# Completing a square for each off-diagonal term: one C–H σ bond and one lone pair of oxirene with its C2–H5 bond stretched to 1.20 Å

Oxirene (C₂H₂O, SMILES C1=CO1, with its heavy atoms numbered from the left), with its C2–H5 bond stretched from 1.06 to 1.20 Å. We keep 4 electrons in 3 localized RHF/def2-SVP orbitals, and freeze the other 18. Filled in the mean field: 1 = s(O), 2 = σ(C2–H5). Empty: 3 = σ*(C2–H5). Only the repulsion integrals that round to at least 10 millihartree in size are kept, and the mean field of the others is included in h.

H = Σ h_pq E_pq + ½ Σ (pq|rs) (E_pq E_rs − δ_qr E_ps), where E_pq = a†_p↑ a_q↑ + a†_p↓ a_q↓. It is defined by these rounded integrals, in units of 5 millihartree, with h_pq = h_qp and (pq|rs) = (qp|rs) = (rs|pq). Any others are zero.
h11 = −446, h22 = −373, h33 = −218, h12 = 1, h13 = 2, h23 = −20
(11|11) = 170, (11|22) = 47, (11|33) = 47, (22|22) = 134, (22|33) = 125, (33|33) = 129
(23|23) = 31
(11|13) = −2, (11|23) = 7, (22|23) = 5, (33|23) = −2

Proved bounds are rounded outwards, the gaps between them come from the printed numbers, and a number after “at most” is rounded up. Means, estimates and other approximate numbers below are rounded one at a time, so a list of them can miss its exact total in the last digit, and one that shows as zero may just be small. The bounds and gains that are used to compare choices come from unrounded coefficients, so a proof with rounded ones can differ from them. Choices that are combined are tuned again together, so their gains do not simply add.

The aim is to bound the lowest energy E with two up and two down electrons from below, by using the Cauchy–Schwarz inequality to trade every term that moves electrons for terms that only count them.

## A trial state

H is small enough to diagonalize numerically, so we use the ground state and its energy to choose a short trial state, allowing up to nine configurations and 30 determinants in all. For an upper bound, mix these configurations, where |220⟩ means a†_1↑ a†_1↓ a†_2↑ a†_2↓ acting on the vacuum, and so on:
φ1 = |220⟩
φ2 = |202⟩
The determinant |220⟩ has the energy −2·446 − 2·373 + 170 + 134 + 4·47 = −1146. By the Slater–Condon rules, the lower triangle of ⟨φi|H + 1146|φj⟩ is
φ1: 0
φ2: 31, 305
Take ψ = 10 φ1 − φ2. Then ⟨ψ|H + 1146|ψ⟩ = −315 and ⟨ψ|ψ⟩ = 101, so E ≤ −1146 − 315/101 ≤ −1149.11.

## The terms to pay for

Write a1 = a_1↑ and b1 = a_1↓, x1 = a1†a1 and y1 = b1†b1 for their occupations, x1′ = 1 − x1, and so on. Let D be the part of H that is diagonal in these occupations. The ground state can be taken even or odd under reversing all spins. Then a term and its mirror image have the same mean, so we add their coefficients, and we average over each determinant and its mirror image. Measured from −1146, D has the values
|220⟩ 0, |2↑↓⟩ 146, |↑2↓⟩ 230, |202⟩ 305, |↑↓2⟩ 380, |022⟩ 665

The amplitude of a single hop can depend on the other occupations. Wherever the hop can act, we can rewrite it by using x + x′ = 1 and the fixed numbers of electrons: the x′ add up to 1 and the y′ add up to 1. We choose the form whose pieces will be cheapest, which usually means factors that are rarely 1 in ψ:
a2†a1: 2 becomes 2 y1′ + 2 y2′ + 2 y3′
a3†a1: 4 − 4 y1 becomes 4 y1′
a3†a2: −40 + 14 x1 + 14 y1 + 10 y2 − 4 y3 becomes −20 y1′ − 16 y2′ − 2 y3′

The rest of H is then Σ t (X + X†), with these terms.

| term | X | t | 2t ⟨X⟩ in ψ |
| --- | --- | --- | --- |
| 1 | a2†b3†b2a3 | 31 | 0.00 |
| 2 | a3†b3†b2a2 | 31 | −6.14 |
| 3 | y1′a2†a1 | 2 | 0.00 |
| 4 | y2′a2†a1 | 2 | 0.00 |
| 5 | y3′a2†a1 | 2 | 0.00 |
| 6 | y1′a3†a1 | 4 | 0.00 |
| 7 | y1′a3†a2 | −20 | 0.00 |
| 8 | y2′a3†a2 | −16 | 0.00 |
| 9 | y3′a3†a2 | −2 | 0.00 |

## Choosing how to factor each term

If X = ±A†B, and α and β are positive with αβ ≥ t², then
α A†A + β B†B + t (X + X†) = (αA ± tB)†(αA ± tB)/α + (β − t²/α) B†B ≥ 0.
So the term can be traded for −α A†A − β B†B, which is diagonal. In a state where these two have the means p and q, the best ratio is α/β = q/p, and the trade costs 2|t| √(pq). We want the factoring with the smallest pq, among those with at most two fermion operators in each factor. To estimate p and q, use ψ, adding 0.001 to the probability of every determinant, without normalizing again, so that none is free.

Term 1, a2†b3†b2a3:
(b3a2)†(b2a3): ⟨x2y3⟩ ≈ 0.004 and ⟨x3y2⟩ ≈ 0.004, which costs about 0.25
−(b2†a2)†(b3†a3): ⟨x2y2′⟩ ≈ 0.002 and ⟨x3y3′⟩ ≈ 0.002, which costs about 0.12
(a3†a2)†(b3†b2): ⟨x2x3′⟩ ≈ 0.993 and ⟨y2y3′⟩ ≈ 0.993, which costs about 61.57
(b2†b3)†(a2†a3): ⟨y2′y3⟩ ≈ 0.0129 and ⟨x2′x3⟩ ≈ 0.0129, which costs about 0.80
−(a3†b3)†(a2†b2): ⟨x3′y3⟩ ≈ 0.002 and ⟨x2′y2⟩ ≈ 0.002, which costs about 0.12
(a3†b2†)†(a2†b3†): ⟨x3′y2′⟩ ≈ 0.001 and ⟨x2′y3′⟩ ≈ 0.001, which costs about 0.06
Take (a3†b2†)†(a2†b3†).

Term 2, a3†b3†b2a2:
(b3a3)†(b2a2): ⟨x3y3⟩ ≈ 0.0139 and ⟨x2y2⟩ ≈ 0.9941, which costs about 7.29
−(b2†a3)†(b3†a2): ⟨x3y2′⟩ ≈ 0.0119 and ⟨x2y3′⟩ ≈ 0.9921, which costs about 6.74
(a2†a3)†(b3†b2): ⟨x2′x3⟩ ≈ 0.0129 and ⟨y2y3′⟩ ≈ 0.9931, which costs about 7.02
(b2†b3)†(a3†a2): ⟨y2′y3⟩ ≈ 0.0129 and ⟨x2x3′⟩ ≈ 0.9931, which costs about 7.02
−(a2†b3)†(a3†b2): ⟨x2′y3⟩ ≈ 0.0119 and ⟨x3′y2⟩ ≈ 0.9921, which costs about 6.74
(a2†b2†)†(a3†b3†): ⟨x2′y2′⟩ ≈ 0.0109 and ⟨x3′y3′⟩ ≈ 0.9911, which costs about 6.44
Take (a2†b2†)†(a3†b3†).

Term 7, y1′a3†a2:
(b1†a3)†(b1†a2): ⟨x3y1′⟩ ≈ 0.002 and ⟨x2y1′⟩ ≈ 0.002, which costs about 0.08
−(a2†b1†)†(a3†b1†): ⟨x2′y1′⟩ ≈ 0.001 and ⟨x3′y1′⟩ ≈ 0.001, which costs about 0.04
(y1′)†(a3†a2): ⟨y1′⟩ ≈ 0.003 and ⟨x2x3′⟩ ≈ 0.993, which costs about 2.18
(a2†a3)†(y1′): ⟨x2′x3⟩ ≈ 0.013 and ⟨y1′⟩ ≈ 0.003, which costs about 0.25
Take −(a2†b1†)†(a3†b1†).

Term 8, y2′a3†a2:
(b2†a3)†(b2†a2): ⟨x3y2′⟩ ≈ 0.012 and ⟨x2y2′⟩ ≈ 0.002, which costs about 0.16
−(a2†b2†)†(a3†b2†): ⟨x2′y2′⟩ ≈ 0.011 and ⟨x3′y2′⟩ ≈ 0.001, which costs about 0.11
(y2′)†(a3†a2): ⟨y2′⟩ ≈ 0.0129 and ⟨x2x3′⟩ ≈ 0.9931, which costs about 3.62
(a2†a3)†(y2′): ⟨x2′x3⟩ ≈ 0.0129 and ⟨y2′⟩ ≈ 0.0129, which costs about 0.41
Take −(a2†b2†)†(a3†b2†).

## Balancing the squares

Factor the other terms by the same rule. The bound will be the lowest value of what is left of D, so no determinant may be lowered too far. Each proof is tuned with a small margin for rounding and a slight preference for small α and β, which can lower its bound a little. With the ratios that suit ψ, |220⟩ would be left at about −3.3. Shifting the ratios numerically, to make the lowest value as high as possible, gives these.

| term | t | X | α A†A | β B†B | slack in ψ |
| --- | --- | --- | --- | --- | --- |
| 1 | 31 | (a3†b2†)†(a2†b3†) | 31 x3′y2′ | 31 x2′y3′ | 0.00 |
| 2 | 31 | (a2†b2†)†(a3†b3†) | 304 x2′y2′ | 3.17 x3′y3′ | 0.01 |
| 3 | 2 | −(a1†b1†)†(a2†b1†) | 2 x1′y1′ | 2 x2′y1′ | 0.00 |
| 4 | 2 | −(a1†b2†)†(a2†b2†) | 20 x1′y2′ | 0.2 x2′y2′ | 0.00 |
| 5 | 2 | −(a1†b3†)†(a2†b3†) | 3 x1′y3′ | 1.34 x2′y3′ | 0.00 |
| 6 | 4 | −(a1†b1†)†(a3†b1†) | 4 x1′y1′ | 4 x3′y1′ | 0.00 |
| 7 | −20 | −(a2†b1†)†(a3†b1†) | 20 x2′y1′ | 20 x3′y1′ | 0.00 |
| 8 | −16 | −(a2†b2†)†(a3†b2†) | 2.44 x2′y2′ | 105 x3′y2′ | 0.02 |
| 9 | −2 | −(a2†b3†)†(a3†b3†) | 129 x2′y3′ | 0.04 x3′y3′ | 0.04 |

What is left of D is
|220⟩ −3.21, |2↑↓⟩ −2.67, |↑2↓⟩ 216.5, |202⟩ −1.64, |↑↓2⟩ 359, |022⟩ 659
Its lowest value gives E ≥ −1146 − 3.21 = −1149.21. That is at most 0.10 below the upper bound. The slacks in the table account for 0.07, and determinants that are left above the lowest for 0.02. Rounding accounts for the remaining 0.01.

## Looking for better squares

No ratios can do much better with these squares, because they can't rule out a mixture of determinants with about these probabilities, each including its mirror image, in which the terms lower the energy by as much as the squares allow:
|220⟩ 0.989, |2↑↓⟩ 0.00046, |202⟩ 0.010
These are rounded, and any under 0.000001 are left out, so they may not add up to exactly 1.

A new square can help only if it rules that mixture out.
- Another factoring can help only if its pq is smaller for the mixture.
- Putting 1 = a†a + aa† between A† and B, for any spin orbital, gives factors with one more fermion operator, which lower fewer determinants.
- A square of two products lets its term lower the energy, whatever its sign in ψ. If the term doesn't really lower the energy, add a third product that cancels the other two on ψ. Its cross terms change other terms' coefficients.

For each term, we scan all the other factorings, and all the ways to insert 1 just once in its present factoring, to find which cost least for the mixture. We also scan the terms' factors for a third product that cancels well. The candidates are the most promising few of each kind, judged by their costs and by the terms' signs in ψ.

With the best unrounded ratios, the squares so far give about −1149.17. Here are the candidates that the scan picks, with costs from the unrounded probabilities, and each with the rise from that when all the ratios are balanced again (computed, not proved).
1. Factor some of term 1 as (b3a2)†(b2a3). Its cost for the mixture goes from 0.01 to 0.01. Rise: 0.00.
2. Factor some of term 2 as (b3a3)†(b2a2). Its cost for the mixture goes from 6.22 to 6.22. Rise: 0.00.
3. Square a2†b2† + a3†b2† + 0.1 a3†b3† for term 8. That term's full cost for the mixture is 0.05, and it contributes 0.00 in ψ. Rise: 0.05.
We add them in turn, largest rise first, and keep up to four that each gain more than 0.03 plus 6% of the gap to the upper bound, both alone and on top of those already kept. If together they close less than 15% of that gap, we keep none.
Take candidate 3, for a bound of about −1149.12.

We scan again, and try two candidates, but none raises the bound by as much as 0.01 (computed, not proved).

## The improved proof

With |A|² = A†A, subtract
20|a2†b2† + a3†b2† + 0.1 a3†b3†|², which takes 20 x2′y2′ + 20 x3′y2′ + 0.2 x3′y3′ from D
That leaves t = 29 for term 2, t = 4 for term 8 and t = 0 for term 9.

| term | t | X | α A†A | β B†B | slack in ψ |
| --- | --- | --- | --- | --- | --- |
| 1 | 31 | (a3†b2†)†(a2†b3†) | 31 x3′y2′ | 31 x2′y3′ | 0.00 |
| 2 | 29 | (a2†b2†)†(a3†b3†) | 286 x2′y2′ | 2.95 x3′y3′ | 0.01 |
| 3 | 2 | −(a1†b1†)†(a2†b1†) | 2 x1′y1′ | 2 x2′y1′ | 0.00 |
| 4 | 2 | −(a1†b2†)†(a2†b2†) | 20 x1′y2′ | 0.2 x2′y2′ | 0.00 |
| 5 | 2 | −(a1†b3†)†(a2†b3†) | 2 x1′y3′ | 2 x2′y3′ | 0.00 |
| 6 | 4 | −(a1†b1†)†(a3†b1†) | 4 x1′y1′ | 4 x3′y1′ | 0.00 |
| 7 | −20 | −(a2†b1†)†(a3†b1†) | 20 x2′y1′ | 20 x3′y1′ | 0.00 |
| 8 | 4 | −(a2†b2†)†(a3†b2†) | 0.4 x2′y2′ | 40 x3′y2′ | 0.00 |

What is left of D is
|220⟩ −3.15, |2↑↓⟩ 84, |↑2↓⟩ 217, |202⟩ −1.6, |↑↓2⟩ 359, |022⟩ 659
Its lowest value gives E ≥ −1146 − 3.15 = −1149.15. That is at most 0.04 below the upper bound. The slacks in the table account for 0.01, the squares of three products for 0.00, and determinants that are left above the lowest for 0.02. Rounding accounts for the remaining 0.01.

## Result

So −1149.15 ≤ E ≤ −1149.11 is proved for this Hamiltonian. The window is 0.04 wide (about 0.20 millihartree), against the 3.11 by which the upper bound lies below the lowest determinant. Diagonalizing in floating point gives E ≈ −1149.12, which isn't part of the proof.

# The same method for one C–H σ bond and one lone pair of oxirene with its C2–H5 bond stretched to 1.75 Å

Oxirene (C₂H₂O, SMILES C1=CO1, with its heavy atoms numbered from the left), with its C2–H5 bond stretched from 1.06 to 1.75 Å. We keep 4 electrons in 3 localized RHF/def2-SVP orbitals, and freeze the other 18. Filled in the mean field: 1 = s(O), 2 = σ(C2–H5). Empty: 3 = σ*(C2–H5). Only the repulsion integrals that round to at least 10 millihartree in size are kept, and the mean field of the others is included in h.

H = Σ h_pq E_pq + ½ Σ (pq|rs) (E_pq E_rs − δ_qr E_ps), where E_pq = a†_p↑ a_q↑ + a†_p↓ a_q↓. It is defined by these rounded integrals, in units of 5 millihartree, with h_pq = h_qp and (pq|rs) = (qp|rs) = (rs|pq). Any others are zero.
h11 = −441, h22 = −311, h33 = −240, h12 = 1, h13 = 3, h23 = −26
(11|11) = 171, (11|22) = 45, (11|33) = 45, (22|22) = 107, (22|33) = 103, (33|33) = 111
(23|23) = 32
(11|13) = −3, (11|23) = 9, (22|23) = 8, (33|23) = −4

The aim is to bound the lowest energy E with two up and two down electrons from below, by using the Cauchy–Schwarz inequality to trade every term that moves electrons for terms that only count them.

## A trial state

H is small enough to diagonalize numerically, so we use the ground state and its energy to choose a short trial state, allowing up to nine configurations and 30 determinants in all. For an upper bound, mix these configurations, where |2↑↓⟩ means a†_1↑ a†_1↓ a†_2↑ a†_3↓ acting on the vacuum, and so on:
φ1 = |220⟩
φ2 = |202⟩
φ3 = |2↑↓⟩ − |2↓↑⟩
The determinant |220⟩ has the energy −2·441 − 2·311 + 171 + 107 + 4·45 = −1046. By the Slater–Condon rules, the lower triangle of ⟨φi|H + 1046|φj⟩ is
φ1: 0
φ2: 32, 146
φ3: 0, −24, 198
Take ψ = 50 φ1 − 11 φ2 − φ3. Then ⟨ψ|H + 1046|ψ⟩ = −17864 and ⟨ψ|ψ⟩ = 2623, so E ≤ −1046 − 17864/2623 ≤ −1052.81.

## The terms to pay for

The ground state can be taken even or odd under reversing all spins. Then a term and its mirror image have the same mean, so we add their coefficients, and we average over each determinant and its mirror image. Measured from −1046, D has the values
|220⟩ 0, |2↑↓⟩ 67, |202⟩ 146, |↑2↓⟩ 159, |↑↓2⟩ 234, |022⟩ 510

The amplitude of a single hop can depend on the other occupations. Wherever the hop can act, we can rewrite it by using x + x′ = 1 and the fixed numbers of electrons: the x′ add up to 1 and the y′ add up to 1. We choose the form whose pieces will be cheapest, which usually means factors that are rarely 1 in ψ:
a2†a1: 2 becomes 2 y1′ + 2 y2′ + 2 y3′
a3†a1: 6 − 6 y1 becomes 6 y1′
a3†a2: −52 + 18 x1 + 18 y1 + 16 y2 − 8 y3 becomes −26 y1′ − 24 y2′

The rest of H is then Σ t (X + X†), with these terms.

| term | X | t | 2t ⟨X⟩ in ψ |
| --- | --- | --- | --- |
| 1 | a2†b3†b2a3 | 32 | 0.02 |
| 2 | a3†b3†b2a2 | 32 | −13.42 |
| 3 | y1′a2†a1 | 2 | 0.00 |
| 4 | y2′a2†a1 | 2 | 0.00 |
| 5 | y3′a2†a1 | 2 | 0.00 |
| 6 | y1′a3†a1 | 6 | 0.00 |
| 7 | y1′a3†a2 | −26 | 0.00 |
| 8 | y2′a3†a2 | −24 | −0.20 |

## Choosing how to factor each term

Term 1, a2†b3†b2a3:
(b3a2)†(b2a3): ⟨x2y3⟩ ≈ 0.0044 and ⟨x3y2⟩ ≈ 0.0044, which costs about 0.28
−(b2†a2)†(b3†a3): ⟨x2y2′⟩ ≈ 0.0024 and ⟨x3y3′⟩ ≈ 0.0024, which costs about 0.15
(a3†a2)†(b3†b2): ⟨x2x3′⟩ ≈ 0.9565 and ⟨y2y3′⟩ ≈ 0.9565, which costs about 61.22
(b2†b3)†(a2†a3): ⟨y2′y3⟩ ≈ 0.0495 and ⟨x2′x3⟩ ≈ 0.0495, which costs about 3.17
−(a3†b3)†(a2†b2): ⟨x3′y3⟩ ≈ 0.0024 and ⟨x2′y2⟩ ≈ 0.0024, which costs about 0.15
(a3†b2†)†(a2†b3†): ⟨x3′y2′⟩ ≈ 0.0014 and ⟨x2′y3′⟩ ≈ 0.0014, which costs about 0.09
Take (a3†b2†)†(a2†b3†).

Term 2, a3†b3†b2a2:
(b3a3)†(b2a2): ⟨x3y3⟩ ≈ 0.05013 and ⟨x2y2⟩ ≈ 0.95711, which costs about 14.02
−(b2†a3)†(b3†a2): ⟨x3y2′⟩ ≈ 0.0481 and ⟨x2y3′⟩ ≈ 0.9551, which costs about 13.72
(a2†a3)†(b3†b2): ⟨x2′x3⟩ ≈ 0.0495 and ⟨y2y3′⟩ ≈ 0.9565, which costs about 13.93
(b2†b3)†(a3†a2): ⟨y2′y3⟩ ≈ 0.0495 and ⟨x2x3′⟩ ≈ 0.9565, which costs about 13.93
−(a2†b3)†(a3†b2): ⟨x2′y3⟩ ≈ 0.0481 and ⟨x3′y2⟩ ≈ 0.9551, which costs about 13.72
(a2†b2†)†(a3†b3†): ⟨x2′y2′⟩ ≈ 0.0471 and ⟨x3′y3′⟩ ≈ 0.9541, which costs about 13.57
Take (a2†b2†)†(a3†b3†).

Term 7, y1′a3†a2:
(b1†a3)†(b1†a2): ⟨x3y1′⟩ ≈ 0.002 and ⟨x2y1′⟩ ≈ 0.002, which costs about 0.10
−(a2†b1†)†(a3†b1†): ⟨x2′y1′⟩ ≈ 0.001 and ⟨x3′y1′⟩ ≈ 0.001, which costs about 0.05
(y1′)†(a3†a2): ⟨y1′⟩ ≈ 0.0030 and ⟨x2x3′⟩ ≈ 0.9565, which costs about 2.79
(a2†a3)†(y1′): ⟨x2′x3⟩ ≈ 0.0495 and ⟨y1′⟩ ≈ 0.0030, which costs about 0.63
Take −(a2†b1†)†(a3†b1†).

Term 8, y2′a3†a2:
(b2†a3)†(b2†a2): ⟨x3y2′⟩ ≈ 0.04813 and ⟨x2y2′⟩ ≈ 0.00238, which costs about 0.51
−(a2†b2†)†(a3†b2†): ⟨x2′y2′⟩ ≈ 0.0471 and ⟨x3′y2′⟩ ≈ 0.0014, which costs about 0.39
(y2′)†(a3†a2): ⟨y2′⟩ ≈ 0.04951 and ⟨x2x3′⟩ ≈ 0.95649, which costs about 10.45
(a2†a3)†(y2′): ⟨x2′x3⟩ ≈ 0.0495 and ⟨y2′⟩ ≈ 0.0495, which costs about 2.38
Take −(a2†b2†)†(a3†b2†).

## Balancing the squares

Factor the other terms by the same rule. With the ratios that suit ψ, |2↑↓⟩ would be left at about −35.9. Shifting the ratios numerically, to make the lowest value as high as possible, gives these.

| term | t | X | α A†A | β B†B | slack in ψ |
| --- | --- | --- | --- | --- | --- |
| 1 | 32 | (a3†b2†)†(a2†b3†) | 32 x3′y2′ | 32 x2′y3′ | 0.05 |
| 2 | 32 | (a2†b2†)†(a3†b3†) | 145 x2′y2′ | 7.07 x3′y3′ | 0.01 |
| 3 | 2 | −(a1†b1†)†(a2†b1†) | 2 x1′y1′ | 2 x2′y1′ | 0.00 |
| 4 | 2 | −(a1†b2†)†(a2†b2†) | 42 x1′y2′ | 0.1 x2′y2′ | 0.00 |
| 5 | 2 | −(a1†b3†)†(a2†b3†) | 12 x1′y3′ | 0.34 x2′y3′ | 0.00 |
| 6 | 6 | −(a1†b1†)†(a3†b1†) | 6 x1′y1′ | 6 x3′y1′ | 0.00 |
| 7 | −26 | −(a2†b1†)†(a3†b1†) | 26 x2′y1′ | 26 x3′y1′ | 0.00 |
| 8 | −24 | −(a2†b2†)†(a3†b2†) | 6.92 x2′y2′ | 83.3 x3′y2′ | 0.15 |

What is left of D is
|220⟩ −7.07, |2↑↓⟩ −6.82, |202⟩ −6.02, |↑2↓⟩ 137, |↑↓2⟩ 199, |022⟩ 502
Its lowest value gives E ≥ −1046 − 7.07 = −1053.07. That is at most 0.26 below the upper bound. The slacks in the table account for 0.21, and determinants that are left above the lowest for 0.05.

## Looking for better squares

No ratios can do much better with these squares, because they can't rule out a mixture of determinants with about these probabilities, each including its mirror image, in which the terms lower the energy by as much as the squares allow:
|220⟩ 0.947, |2↑↓⟩ 0.0074, |202⟩ 0.045, |↑↓2⟩ 0.0000016
These are rounded, and any under 0.000001 are left out, so they may not add up to exactly 1.

With the best unrounded ratios, the squares so far give about −1053.01. Here are the candidates that the scan picks, with costs from the unrounded probabilities, and each with the rise from that when all the ratios are balanced again (computed, not proved).
1. Square a3†b2† + a2†b3† + 0.18 a2†b2† for term 1. That term's full cost for the mixture is 0.24, and it contributes 0.02 in ψ. Rise: 0.18.
2. Factor some of term 3 as (b1†a2)†(b1†a1). Its cost for the mixture goes from 0.00 to 0.00. Rise: 0.00.
3. Factor some of term 6 as (b1†a3)†(b1†a1). Its cost for the mixture goes from 0.00 to 0.00. Rise: 0.00.
Take candidate 1, for a bound of about −1052.83.

We scan again, and try two candidates, but none raises the bound by as much as 0.01 (computed, not proved).

## The improved proof

With |A|² = A†A, subtract
32|a3†b2† + a2†b3† + 0.18 a2†b2†|², which takes 32 x3′y2′ + 32 x2′y3′ + 1.0368 x2′y2′ from D
That leaves t = 0 for term 1 and t = −12.48 for term 8.

| term | t | X | α A†A | β B†B | slack in ψ |
| --- | --- | --- | --- | --- | --- |
| 2 | 32 | (a2†b2†)†(a3†b3†) | 149 x2′y2′ | 6.88 x3′y3′ | 0.01 |
| 3 | 2 | −(a1†b1†)†(a2†b1†) | 2 x1′y1′ | 2 x2′y1′ | 0.00 |
| 4 | 2 | −(a1†b2†)†(a2†b2†) | 41 x1′y2′ | 0.1 x2′y2′ | 0.00 |
| 5 | 2 | −(a1†b3†)†(a2†b3†) | 6.3 x1′y3′ | 0.64 x2′y3′ | 0.00 |
| 6 | 6 | −(a1†b1†)†(a3†b1†) | 6 x1′y1′ | 6 x3′y1′ | 0.00 |
| 7 | −26 | −(a2†b1†)†(a3†b1†) | 26 x2′y1′ | 26 x3′y1′ | 0.00 |
| 8 | −12.48 | −(a2†b2†)†(a3†b2†) | 1.89 x2′y2′ | 82.6 x3′y2′ | 0.01 |

What is left of D is
|220⟩ −6.88, |2↑↓⟩ −6.62, |202⟩ −6.0268, |↑2↓⟩ 139.85, |↑↓2⟩ 199.5, |022⟩ 502
Its lowest value gives E ≥ −1046 − 6.88 = −1052.88. That is at most 0.07 below the upper bound. The slacks in the table account for 0.02, the squares of three products for 0.00, and determinants that are left above the lowest for 0.04. Rounding accounts for the remaining 0.01.

## Result

So −1052.88 ≤ E ≤ −1052.81 is proved for this Hamiltonian. The window is 0.07 wide (about 0.35 millihartree), against the 6.81 by which the upper bound lies below the lowest determinant. Diagonalizing in floating point gives E ≈ −1052.82, which isn't part of the proof.

# The same method for one C–H σ bond and one lone pair of oxirene with its C2–H5 bond stretched to 2.50 Å

Oxirene (C₂H₂O, SMILES C1=CO1, with its heavy atoms numbered from the left), with its C2–H5 bond stretched from 1.06 to 2.50 Å. We keep 4 electrons in 3 localized RHF/def2-SVP orbitals, and freeze the other 18. Filled in the mean field: 1 = sp(O), 2 = σ(C2–H5). Empty: 3 = σ*(C2–H5). Only the repulsion integrals that round to at least 10 millihartree in size are kept, and the mean field of the others is included in h.

H = Σ h_pq E_pq + ½ Σ (pq|rs) (E_pq E_rs − δ_qr E_ps), where E_pq = a†_p↑ a_q↑ + a†_p↓ a_q↓. It is defined by these rounded integrals, in units of 5 millihartree, with h_pq = h_qp and (pq|rs) = (qp|rs) = (rs|pq). Any others are zero.
h11 = −438, h22 = −271, h33 = −235, h12 = 1, h13 = 4, h23 = −32
(11|11) = 171, (11|22) = 43, (11|33) = 45, (22|22) = 90, (22|33) = 85, (33|33) = 94
(13|13) = 2, (23|23) = 33
(11|13) = −4, (11|23) = 10, (22|23) = 13, (33|23) = −5

The aim is to bound the lowest energy E with two up and two down electrons from below, by using the Cauchy–Schwarz inequality to trade every term that moves electrons for terms that only count them.

## A trial state

H is small enough to diagonalize numerically, so we use the ground state and its energy to choose a short trial state, allowing up to nine configurations and 30 determinants in all. For an upper bound, mix these configurations, where |2↑↓⟩ means a†_1↑ a†_1↓ a†_2↑ a†_3↓ acting on the vacuum, and so on:
φ1 = |220⟩
φ2 = |202⟩
φ3 = |2↑↓⟩ − |2↓↑⟩
The determinant |220⟩ has the energy −2·438 − 2·271 + 171 + 90 + 4·43 = −985. By the Slater–Condon rules, the lower triangle of ⟨φi|H + 985|φj⟩ is
φ1: 0
φ2: 33, 80
φ3: 2, −34, 132
Take ψ = 10 φ1 − 4 φ2 − φ3. Then ⟨ψ|H + 985|ψ⟩ = −1540 and ⟨ψ|ψ⟩ = 118, so E ≤ −985 − 1540/118 ≤ −998.05.

## The terms to pay for

The ground state can be taken even or odd under reversing all spins. Then a term and its mirror image have the same mean, so we add their coefficients, and we average over each determinant and its mirror image. Measured from −985, D has the values
|220⟩ 0, |2↑↓⟩ 33, |202⟩ 80, |↑2↓⟩ 128, |↑↓2⟩ 168, |022⟩ 431

The amplitude of a single hop can depend on the other occupations. Wherever the hop can act, we can rewrite it by using x + x′ = 1 and the fixed numbers of electrons: the x′ add up to 1 and the y′ add up to 1. We choose the form whose pieces will be cheapest, which usually means factors that are rarely 1 in ψ:
a2†a1: 2 becomes 2 y1′ + 2 y2′ + 2 y3′
a3†a1: 8 − 8 y1 becomes 8 y1′
a3†a2: −64 + 20 x1 + 20 y1 + 26 y2 − 10 y3 becomes −28 y1′ − 34 y2′ + 2 y3′

The rest of H is then Σ t (X + X†), with these terms.

| term | X | t | 2t ⟨X⟩ in ψ |
| --- | --- | --- | --- |
| 1 | a1†b3†b1a3 | 2 | 0.00 |
| 2 | a2†b3†b2a3 | 33 | 0.56 |
| 3 | a3†b3†b1a1 | 2 | 0.00 |
| 4 | a3†b3†b2a2 | 33 | −22.37 |
| 5 | y1′a2†a1 | 2 | 0.00 |
| 6 | y2′a2†a1 | 2 | 0.00 |
| 7 | y3′a2†a1 | 2 | 0.00 |
| 8 | y1′a3†a1 | 8 | 0.00 |
| 9 | y1′a3†a2 | −28 | 0.00 |
| 10 | y2′a3†a2 | −34 | −2.31 |
| 11 | y3′a3†a2 | 2 | −0.34 |

## Choosing how to factor each term

Term 4, a3†b3†b2a2:
(b3a3)†(b2a2): ⟨x3y3⟩ ≈ 0.13959 and ⟨x2y2⟩ ≈ 0.85146, which costs about 22.75
−(b2†a3)†(b3†a2): ⟨x3y2′⟩ ≈ 0.1376 and ⟨x2y3′⟩ ≈ 0.8495, which costs about 22.56
(a2†a3)†(b3†b2): ⟨x2′x3⟩ ≈ 0.1471 and ⟨y2y3′⟩ ≈ 0.8589, which costs about 23.46
(b2†b3)†(a3†a2): ⟨y2′y3⟩ ≈ 0.1471 and ⟨x2x3′⟩ ≈ 0.8589, which costs about 23.46
−(a2†b3)†(a3†b2): ⟨x2′y3⟩ ≈ 0.1376 and ⟨x3′y2⟩ ≈ 0.8495, which costs about 22.56
(a2†b2†)†(a3†b3†): ⟨x2′y2′⟩ ≈ 0.1366 and ⟨x3′y3′⟩ ≈ 0.8485, which costs about 22.47
Take (a2†b2†)†(a3†b3†).

Term 9, y1′a3†a2:
(b1†a3)†(b1†a2): ⟨x3y1′⟩ ≈ 0.002 and ⟨x2y1′⟩ ≈ 0.002, which costs about 0.11
−(a2†b1†)†(a3†b1†): ⟨x2′y1′⟩ ≈ 0.001 and ⟨x3′y1′⟩ ≈ 0.001, which costs about 0.06
(y1′)†(a3†a2): ⟨y1′⟩ ≈ 0.003 and ⟨x2x3′⟩ ≈ 0.859, which costs about 2.84
(a2†a3)†(y1′): ⟨x2′x3⟩ ≈ 0.147 and ⟨y1′⟩ ≈ 0.003, which costs about 1.18
Take −(a2†b1†)†(a3†b1†).

Term 10, y2′a3†a2:
(b2†a3)†(b2†a2): ⟨x3y2′⟩ ≈ 0.1376 and ⟨x2y2′⟩ ≈ 0.0105, which costs about 2.58
−(a2†b2†)†(a3†b2†): ⟨x2′y2′⟩ ≈ 0.1366 and ⟨x3′y2′⟩ ≈ 0.0095, which costs about 2.45
(y2′)†(a3†a2): ⟨y2′⟩ ≈ 0.1471 and ⟨x2x3′⟩ ≈ 0.8589, which costs about 24.17
(a2†a3)†(y2′): ⟨x2′x3⟩ ≈ 0.147 and ⟨y2′⟩ ≈ 0.147, which costs about 10.00
Take −(a2†b2†)†(a3†b2†).

Term 11, y3′a3†a2:
(b3†a3)†(b3†a2): ⟨x3y3′⟩ ≈ 0.0105 and ⟨x2y3′⟩ ≈ 0.8495, which costs about 0.38
−(a2†b3†)†(a3†b3†): ⟨x2′y3′⟩ ≈ 0.0095 and ⟨x3′y3′⟩ ≈ 0.8485, which costs about 0.36
(y3′)†(a3†a2): ⟨y3′⟩ ≈ 0.859 and ⟨x2x3′⟩ ≈ 0.859, which costs about 3.44
(a2†a3)†(y3′): ⟨x2′x3⟩ ≈ 0.147 and ⟨y3′⟩ ≈ 0.859, which costs about 1.42
Take −(a2†b3†)†(a3†b3†).

## Balancing the squares

Factor the other terms by the same rule. With the ratios that suit ψ, |2↑↓⟩ would be left at about −74.3. Shifting the ratios numerically, to make the lowest value as high as possible, gives these.

| term | t | X | α A†A | β B†B | slack in ψ |
| --- | --- | --- | --- | --- | --- |
| 1 | 2 | (a3†b1†)†(a1†b3†) | 2 x3′y1′ | 2 x1′y3′ | 0.00 |
| 2 | 33 | (a3†b2†)†(a2†b3†) | 33 x3′y2′ | 33 x2′y3′ | 1.12 |
| 3 | 2 | (a1†b1†)†(a3†b3†) | 146 x1′y1′ | 0.03 x3′y3′ | 0.03 |
| 4 | 33 | (a2†b2†)†(a3†b3†) | 62.9 x2′y2′ | 17.32 x3′y3′ | 0.83 |
| 5 | 2 | −(a1†b1†)†(a2†b1†) | 2 x1′y1′ | 2 x2′y1′ | 0.00 |
| 6 | 2 | −(a1†b2†)†(a2†b2†) | 76 x1′y2′ | 0.06 x2′y2′ | 0.01 |
| 7 | 2 | −(a1†b3†)†(a2†b3†) | 79 x1′y3′ | 0.06 x2′y3′ | 0.00 |
| 8 | 8 | −(a1†b1†)†(a3†b1†) | 8 x1′y1′ | 8.01 x3′y1′ | 0.00 |
| 9 | −28 | −(a2†b1†)†(a3†b1†) | 28 x2′y1′ | 28 x3′y1′ | 0.00 |
| 10 | −34 | −(a2†b2†)†(a3†b2†) | 35.1 x2′y2′ | 32.94 x3′y2′ | 2.73 |
| 11 | 2 | −(a2†b3†)†(a3†b3†) | 3.6 x2′y3′ | 1.12 x3′y3′ | 0.64 |

What is left of D is
|220⟩ −18.47, |2↑↓⟩ −18.3, |202⟩ −18.06, |↑2↓⟩ 68.495, |↑↓2⟩ 115, |022⟩ 275
Its lowest value gives E ≥ −985 − 18.47 = −1003.47. That is at most 5.42 below the upper bound. The slacks in the table account for 5.36, and determinants that are left above the lowest for 0.06.

## Looking for better squares

No ratios can do much better with these squares, because they can't rule out a mixture of determinants with about these probabilities, each including its mirror image, in which the terms lower the energy by as much as the squares allow:
|220⟩ 0.539, |2↑↓⟩ 0.314, |202⟩ 0.147, |↑2↓⟩ 0.000019, |↑↓2⟩ 0.000011, |022⟩ 0.000011
These are rounded, and any under 0.000001 are left out, so they may not add up to exactly 1.

With the best unrounded ratios, the squares so far give about −1003.32. Here are the candidates that the scan picks, with costs from the unrounded probabilities, and each with the rise from that when all the ratios are balanced again (computed, not proved).
1. Square a3†b2† + a2†b3† + 0.5 a2†b2† for term 2. That term's full cost for the mixture is 10.35, and it contributes 0.56 in ψ. Rise: 5.25.
2. Factor some of term 5 as (b1†a2)†(b1†a1). Its cost for the mixture goes from 0.00 to 0.00. Rise: 0.00.
3. Square a2†b2† + a3†b2† + 0.3 a3†b3† for term 10. That term's full cost for the mixture is 10.33, and it contributes −2.31 in ψ. Rise: 0.00.
4. Factor some of term 11 as (b3†a3)†(b3†a2). Its cost for the mixture goes from 1.16 to 1.16. Rise: 0.00.
5. Square a2†b3† − a3†b3† − 2.3 a2†b2† for term 11. That term's full cost for the mixture is 1.16, and it contributes −0.34 in ψ. Rise: 0.00.
Take candidate 1, for a bound of about −998.07.

We scan again, and try four candidates, but none raises the bound by as much as 0.01 (computed, not proved).

## The improved proof

With |A|² = A†A, subtract
34|a3†b2† + a2†b3† + 0.5 a2†b2†|², which takes 34 x3′y2′ + 34 x2′y3′ + 8.5 x2′y2′ from D
That leaves t = −1 for term 2 and t = 0 for term 10.

| term | t | X | α A†A | β B†B | slack in ψ |
| --- | --- | --- | --- | --- | --- |
| 1 | 2 | (a3†b1†)†(a1†b3†) | 2 x3′y1′ | 2 x1′y3′ | 0.00 |
| 2 | −1 | (a3†b2†)†(a2†b3†) | x3′y2′ | x2′y3′ | 0.00 |
| 3 | 2 | (a1†b1†)†(a3†b3†) | 184 x1′y1′ | 0.03 x3′y3′ | 0.03 |
| 4 | 33 | (a2†b2†)†(a3†b3†) | 84.3 x2′y2′ | 12.92 x3′y3′ | 0.01 |
| 5 | 2 | −(a1†b1†)†(a2†b1†) | 2 x1′y1′ | 2 x2′y1′ | 0.00 |
| 6 | 2 | −(a1†b2†)†(a2†b2†) | 72 x1′y2′ | 0.06 x2′y2′ | 0.01 |
| 7 | 2 | −(a1†b3†)†(a2†b3†) | 16 x1′y3′ | 0.25 x2′y3′ | 0.00 |
| 8 | 8 | −(a1†b1†)†(a3†b1†) | 8 x1′y1′ | 8 x3′y1′ | 0.00 |
| 9 | −28 | −(a2†b1†)†(a3†b1†) | 28 x2′y1′ | 28 x3′y1′ | 0.00 |
| 11 | 2 | −(a2†b3†)†(a3†b3†) | 21 x2′y3′ | 0.2 x3′y3′ | 0.01 |

What is left of D is
|220⟩ −13.15, |2↑↓⟩ −12.625, |202⟩ −12.86, |↑2↓⟩ 100, |↑↓2⟩ 117, |022⟩ 237
Its lowest value gives E ≥ −985 − 13.15 = −998.15. That is at most 0.10 below the upper bound. The slacks in the table account for 0.06, the squares of three products for 0.00, and determinants that are left above the lowest for 0.05. Rounding accounts for the remaining −0.01.

## Result

So −998.15 ≤ E ≤ −998.05 is proved for this Hamiltonian. The window is 0.10 wide (about 0.50 millihartree), against the 13.05 by which the upper bound lies below the lowest determinant. Diagonalizing in floating point gives E ≈ −998.07, which isn't part of the proof.